A ground-state bootstrap for a spin-½ chain of period two with XYY, YXY, ZX, YY and ZZ terms

Each cell n ∈ ℤ has two spins ½, with Pauli matrices (Xₙ, Yₙ, Zₙ) and (X′ₙ, Y′ₙ, Z′ₙ), and

H = Σₙ [XₙY′ₙYₙ₊₁ + YₙX′ₙYₙ₊₁ + Z′ₙXₙ₊₁ + 1.5 YₙY′ₙ − 0.5 ZₙZ′ₙ].

Without a trial state, bound ⟨Z′ₙ⟩ and the energy per cell, e, in every translation-invariant ground state.

Bounds are rounded outwards (lower ones down, upper ones up). Widths and percentages come from the printed bounds.

A ground state is stationary and no local operator A can lower its energy, so ⟨[H, A]⟩ = 0 and ⟨A†[H, A]⟩ ≥ 0. For example,

[H, Xₙ] = 2i(−0.5YₙZ′ₙ − 1.5ZₙY′ₙ − Xₙ₋₁Y′ₙ₋₁Zₙ − Yₙ₋₁X′ₙ₋₁Zₙ − ZₙX′ₙYₙ₊₁),
[H, Zₙ] = 2i(−Z′ₙ₋₁Yₙ + 1.5XₙY′ₙ + Xₙ₋₁Y′ₙ₋₁Xₙ + Yₙ₋₁X′ₙ₋₁Xₙ + XₙX′ₙYₙ₊₁ − YₙY′ₙYₙ₊₁),
[H, X′ₙ] = 2i(−1.5YₙZ′ₙ − 0.5ZₙY′ₙ + Y′ₙXₙ₊₁ − XₙZ′ₙYₙ₊₁),
[H, Z′ₙ] = 2i(1.5YₙX′ₙ + XₙX′ₙYₙ₊₁ − YₙY′ₙYₙ₊₁).

A semidefinite program over locally translation-invariant density matrices on four spins (ordered 1, 1′, 2, …) gives only ⟨Z′ₙ⟩ ≥ −1. Each line adds one equation, or the real part of one inequality, rescaled and with its strings translated to the origin. It was picked for its gain and brevity, from up to 12 violated ones tried at that step. Its value at the previous optimum and the program's new bound follow. Any last steps that gained almost nothing are left out.
- A = Y₁X′₁: ⟨3Z′₁ − 2Y₁Y′₁X₂ − 2Z′₁Z₂X′₂⟩ = 0 (was −3.00), and now ⟨Z′ₙ⟩ ≥ −0.801.
- A = Y′₁Z₂Z′₂: ⟨2X₁X₂Z′₂ + Z₁X′₁Z₂Z′₂⟩ = 0 (was −1.60), and now ⟨Z′ₙ⟩ ≥ −0.762.
- A = Y₁Z′₁: ⟨X₁ + 3X′₁ − 2Y′₁Y₂ + 2Z′₁Z₂Z′₂⟩ = 0 (was −1.25), and now ⟨Z′ₙ⟩ ≥ −0.759.

Starting afresh from ⟨Z′ₙ⟩ ≤ 1:
- A = Y₁X′₁: ⟨3Z′₁ − 2Y₁Y′₁X₂ − 2Z′₁Z₂X′₂⟩ = 0 (was 3.00), and now ⟨Z′ₙ⟩ ≤ 0.801.
- A = Y′₁Z₂Z′₂: ⟨2X₁X₂Z′₂ + Z₁X′₁Z₂Z′₂⟩ = 0 (was 1.60), and now ⟨Z′ₙ⟩ ≤ 0.762.
- A = X₁ + 2iY₁ + Z₁: ⟨12Z′₁ + X₁Z′₁ + 6Y₁Y′₁ − 5Z₁Z′₁ + 8Y′₁Y₂ + 10Z′₁X₂ − 2Z′₁Z₂ + 14X₁Y′₁Y₂ + 8Y₁X′₁Y₂ − 2Z₁Y′₁Y₂⟩ ≤ 0 (was 17.32), and now ⟨Z′ₙ⟩ ≤ 0.758.
- A = Y′₁: ⟨Z₁X′₁ − 2X′₁X₂ + 2Y₁Z′₁Y₂⟩ = 0 (was 1.01), and now ⟨Z′ₙ⟩ ≤ 0.751.

Starting afresh from e ≤ 2.521:
- A = Z₁: ⟨3Y₁Y′₁ + 2Z′₁X₂ + 4X₁Y′₁Y₂ + 4Y₁X′₁Y₂⟩ ≤ 0 (was 7.57), and now e ≤ 0.884.
- A = X′₁: ⟨3Y₁Y′₁ − Z₁Z′₁ + 2Z′₁X₂ + 2X₁Y′₁Y₂⟩ ≤ 0 (was 2.46), and now e ≤ 0.546.
- A = Y′₁: ⟨Z₁Z′₁ − 2Z′₁X₂ − 2Y₁X′₁Y₂⟩ ≥ 0 (was −2.22), and now e ≤ 0.406.

The state may be averaged over complex conjugation and over the Pauli strings that commute with H, which settles many equations. With the remaining ones that fit the window (for single strings A within it), and the inequalities of all A on k adjacent spins, the bounds are as follows. Widths are those of e, relative to the estimate |e| ≈ 2.88398 from the trial state below.

spins | k | equations | ⟨Z′ₙ⟩ | e | width / |e| | time
3 | 1 | 2 | −1 to 1 | −3.687 to 0.001 | 128% | 0.07 s
4 | 1 | 7 | −0.752 to 0.748 | −3.014 to 0.001 | 105% | 0.1 s
5 | 3 | 44 | −0.367 to 0.310 | −2.8932 to −2.432 | 16% | 3 s

A matrix-product state of bond dimension 32 has ⟨Z′ₙ⟩ = 0.2972 and proves e ≤ −2.88398. On five spins:

conditions | ⟨Z′ₙ⟩
equations only | −0.640 to 0.603
equations, k = 1 | −0.620 to 0.568
equations, k = 2 | −0.506 to 0.410
equations, k = 3 | −0.367 to 0.310
e ≤ −2.88398 only | 0.170 to 0.390
equations, k = 3, e ≤ −2.88398 | 0.251 to 0.303

The interval from commutators, of width 0.677, is 3.1 times wider than the one from the trial energy, of width 0.220. On five spins positivity alone gives e ≥ −2.9009, and commutators raise that to −2.8932, closing about 46% of its gap to −2.88398. Without a trial state, the best bounds are −0.367 ≤ ⟨Z′ₙ⟩ ≤ 0.310 and −2.8932 ≤ e ≤ −2.432. They come from the first table's row for five spins. The programs' certificates are not printed.